Sturmian bounds for H₆⁵⁺ as a piece of the body-centred cubic lattice

Nuclei 1–6, each of charge 1, are fixed at (0,0,0), (0,0,2), (1,1,1), (1,1,3), (2,2,2) and (2,2,4), in units of 1.5/√3. An electron in ℝ³, at distances r₁, …, r₆ from them, has H = −½Δ − 1/r₁ − … − 1/r₆ in atomic units. We enclose its ground energy E.

Bounds are rounded outwards (lower ones down, upper ones up), and the ratios Mv/v up for E's lower bound and down for its upper one. Gaps and percentages of −E come from the printed bounds.

The point group C₂h makes the sites within {1,6}, {2,5} and {3,4} equivalent. The table gives the distances Rᵢⱼ, the potential of the other charges Zⱼ, and ⟨H⟩ (rounded up) in each nucleus's own 1s orbital. Distances, overlaps and matrices are shown rounded, but used unrounded.
site | to 1 | to 2 | to 3 | to 4 | to 5 | to 6 | Σ Zⱼ/Rᵢⱼ | 1s energy
1 | 0 | 1.73 | 1.5 | 2.87 | 3 | 4.24 | 2.16 | −2.52
2 | 1.73 | 0 | 1.5 | 1.5 | 2.45 | 3 | 2.65 | −2.92
3 | 1.5 | 1.5 | 0 | 1.73 | 1.5 | 2.87 | 2.93 | −3.12
Site 3 gives E ≤ −3.12, and merging all 6 units of charge gives E ≥ −18.

In the inner product of −½Δ + k²/2, k/rᵢ = Σₙ Pᵢₙ/n, where Pᵢₙ projects on the n² Sturmians of shell n about site i (hydrogen orbitals, all with exponent k). So H ≥ −k²/2 exactly when K = Σ ZᵢPᵢₙ/n is at most k (Birman–Schwinger). Past shell N, replacing 1/n by 1/(N+1) raises K and gives a lower bound on E, while replacing it by 0 gives an upper bound. As Σₙ Pᵢₙ = 1, either leaves a finite matrix.

For N = 1, K ≤ 3 + ½Σ ZᵢPᵢ₁, and that sum's nonzero eigenvalues are those of Mᵢⱼ = S(Rᵢⱼ)Zⱼ, with the overlap S(R) = (1+kR)e^(−kR). For a positive v, the top one lies between the least and greatest (Mv)ᵢ/vᵢ (Collatz–Wielandt). At k = 3.6, S(1.5) = 0.029, S(1.73) = 0.014, S(2.45) = 0.0015 and the rest are under 0.0005. Here are M, with its columns summed over equivalent sites, and a v:
M | 1,6 | 2,5 | 3,4 | v | Mv/v
1 | 1.000 | 0.014 | 0.029 | 1 | 1.044
2 | 0.014 | 1.001 | 0.058 | 1 | 1.074
3 | 0.029 | 0.058 | 1.014 | 1 | 1.102
So K ≤ 3 + 1.102/2 ≤ 3.6, and E ≥ −6.48.
For the upper bound, K ≥ Σ ZᵢPᵢ₁. At k = 1.75, S(1.5) = 0.263, S(1.73) = 0.195, S(2.45) = 0.073, S(2.87) = 0.040, S(3) = 0.033 and S(4.24) = 0.0050. Here are M, with its columns summed over equivalent sites, and a v:
M | 1,6 | 2,5 | 3,4 | v | Mv/v
1 | 1.005 | 0.227 | 0.302 | 3 | 1.811
2 | 0.227 | 1.073 | 0.525 | 4 | 1.899
3 | 0.302 | 0.525 | 1.195 | 5 | 1.795
So K reaches 1.795 ≥ 1.75, and E ≤ −1.53125.

More shells, with k tuned, give these bounds in interval arithmetic. Only functions invariant under C₂h are needed, as the ground state is positive.
N | functions | tail 6/(N+1) | lower | upper | gap/(−E) | time
1 | 3 | 3 | −6.28 | −1.60 | 129% | 20 ms
2 | 12 | 2 | −4.17 | −2.47 | 47% | 10 ms
3 | 30 | 3/2 | −3.77 | −3.11 | 18% | 10 ms
4 | 60 | 6/5 | −3.68 | −3.44 | 6.6% | 20 ms
6 | 168 | 6/7 | −3.638 | −3.599 | 1.1% | 40 ms
8 | 360 | 2/3 | −3.632 | −3.616 | 0.44% | 0.1 s
12 | 1092 | 6/13 | −3.6278 | −3.6231 | 0.13% | 1.2 s
14 | 1680 | 2/5 | −3.6272 | −3.6242 | 0.083% | 2.8 s
From N = 8 to 14 the gap falls like N^−3.0. The upper bound passes site 3's −3.12 by N = 4. An uncertified Ritz calculation in 294 Gaussians gives −3.6261.

A cut only misprices the weight beyond it. Here, uncertified, are the N = 14 trial state's weights ⟨Pᵢₙ⟩ in percent, the Gaussians' ⟨1/rᵢ⟩ = −∂E/∂Zᵢ, and the same derivative of the N = 2 lower bound.
site | n=1 | 2 | 3 | 4 | 5 | 6 | n>6 | ⟨1/rᵢ⟩ | at N=2
1 | 3.0 | 11.6 | 26.4 | 29.5 | 17.1 | 6.8 | 5.6 | 0.505 | 0.856
2 | 16.3 | 30.9 | 32.5 | 14.6 | 3.1 | 1.0 | 1.6 | 0.790 | 1.09
3 | 28.8 | 35.6 | 25.0 | 7.5 | 1.4 | 0.6 | 1.1 | 0.959 | 1.25
So ⟨−½Δ⟩ ≈ −3.626 + 2×0.505 + 2×0.790 + 2×0.959 ≈ 0.88. Cutting only some sites from 8 shells to 2 drops the lower bound from −3.632 to −3.901 for {1,6} (7.4% of −E), −3.719 for {2,5} (2.4%) and −3.681 for {3,4} (1.4%).

Multiplying every length by t, at N = 8, with the nuclear repulsion U ≥ 7.738/t:
t | E | gap/(−E) | E + U at least
0.25 | [−9.0397, −9.0337] | 0.066% | 21.9
0.5 | [−5.9541, −5.9456] | 0.14% | 9.52
0.75 | [−4.493, −4.480] | 0.29% | 5.82
1 | [−3.632, −3.616] | 0.44% | 4.10
1.25 | [−3.062, −3.042] | 0.66% | 3.12
1.5 | [−2.657, −2.632] | 0.95% | 2.50
2 | [−2.121, −2.081] | 1.9% | 1.74
E rises with t (Lieb–Simon), so each row's lower bound holds out to the next, starting from −18 at t = 0. That keeps E + U above hydrogen's −0.5 for all t ≤ 2.